A relativistic kinetic energy with a quartic potential on the line

(a) A particle on the line has H = √(p² + M²) + V with M = 0 and V = 9x⁴ + 4x² + 4|x| (ħ = c = 1). Enclose its lowest energy E₀.
(b) As in (a), with M = 1/2.
(c) As in (a), with M = 1.

Bounds are rounded outwards (lower ones down, upper ones up). Gaps and percentages come from the rounded numbers as printed.

(a) As e^(−t|p|) preserves positivity, Barta's |p| ≥ (|p|φ)/φ holds for φ > 0. On the Poisson kernel b(b² + x²)^(−1), |p| acts as −∂/∂b. Take x > 0, since all terms are even.

φ = (25/144 + x²)^(−1) gives |p| ≥ (5/12 − 12x²/5)/(25/144 + x²). With U = V + (5/12 − 12x²/5)/(25/144 + x²),
  (144x² + 25)(U − 19/8) = 1296x⁶ + 801x⁴ + 576x³ − 2938x²/5 + 100x + 5/8 = (x − 3/10)²(1296x⁴ + 3888x³/5 + 1110x² + 31250x/27 + 125/18) + 1023x⁴/25 + 49304x³/3375 ≥ 0
so E₀ ≥ 19/8 = 2.375.

Upper bound. The state ψ = e^(−a²x²/2) has ⟨H⟩ = a/√π + 27/(4a⁴) + 2/a² + 4/(√π·a). That is least near a = 2.90, and a = 3 gives E₀ ≤ 3/√π + 1/12 + 2/9 + 4/(3√π) = 11/36 + 13/(3√π) < 2.751.

So 2.375 ≤ E₀ ≤ 2.751, a gap of 14% of the height above M + min V (2.74). Numerically (uncertified) E₀ ≈ 2.7353. On the same scale the lower bound misses it by 13%, and the upper by 0.57%.

(b) By Cauchy–Schwarz, √(p² + M²) ≥ k|p| + M√(1 − k²) for 0 ≤ k ≤ 1.

φ = (4/25 + x²)^(−1) gives |p| ≥ (2/5 − 5x²/2)/(4/25 + x²). With k = 12/13 and U = V + (12/13)((2/5 − 5x²/2)/(4/25 + x²)),
  (25x² + 4)(U − 9/4) = 225x⁶ + 136x⁴ + 100x³ − 5093x²/52 + 16x + 3/13 = (x − 3/10)²(225x⁴ + 135x³ + 4925x²/27 + 7600x/39 + 100/39) + 1549x⁴/108 + 5669x³/2340 ≥ 0
so E₀ ≥ 9/4 + 5/26 = 127/52 > 2.44.

Upper bound. The state ψ = e^(−a²x²/2) has ⟨H⟩ ≤ √(a²/2 + 1/4) + 27/(4a⁴) + 2/a² + 4/(√π·a), by concavity of the root. That is least near a = 2.72, and a = 5/2 gives E₀ ≤ 3√6/4 + 108/625 + 8/25 + 8/(5√π) < 3.24.

So 2.44 ≤ E₀ ≤ 3.24, a gap of 34% of the height above M + min V (2.37). Numerically (uncertified) E₀ ≈ 2.867. On the same scale the lower bound misses it by 18%, and the upper by 16%.

(c) φ = (121/900 + x²)^(−1) gives |p| ≥ (11/30 − 30x²/11)/(121/900 + x²). With k = 4/5 and U = V + (4/5)((11/30 − 30x²/11)/(121/900 + x²)),
  (900x² + 121)(U − 61/30) = 8100x⁶ + 4689x⁴ + 3600x³ − 36406x²/11 + 484x + 539/30 = x(x − 3/10)²(8100x³ + 4860x² + 6876x + 36441/5) + (122222/275)(x − 1/5)² + 32117x/5500 + 7793/41250 ≥ 0
so E₀ ≥ 61/30 + 3/5 = 79/30 > 2.63.

Upper bound. The state ψ = e^(−a²x²/2) has ⟨H⟩ ≤ √(a²/2 + 1) + 27/(4a⁴) + 2/a² + 4/(√π·a), by concavity of the root. That is least near a = 2.79, and a = 3 gives E₀ ≤ √22/2 + 1/12 + 2/9 + 4/(3√π) < 3.41.

So 2.63 ≤ E₀ ≤ 3.41, a gap of 37% of the height above M + min V (2.13). Numerically (uncertified) E₀ ≈ 3.128. On the same scale the lower bound misses it by 23%, and the upper by 13%.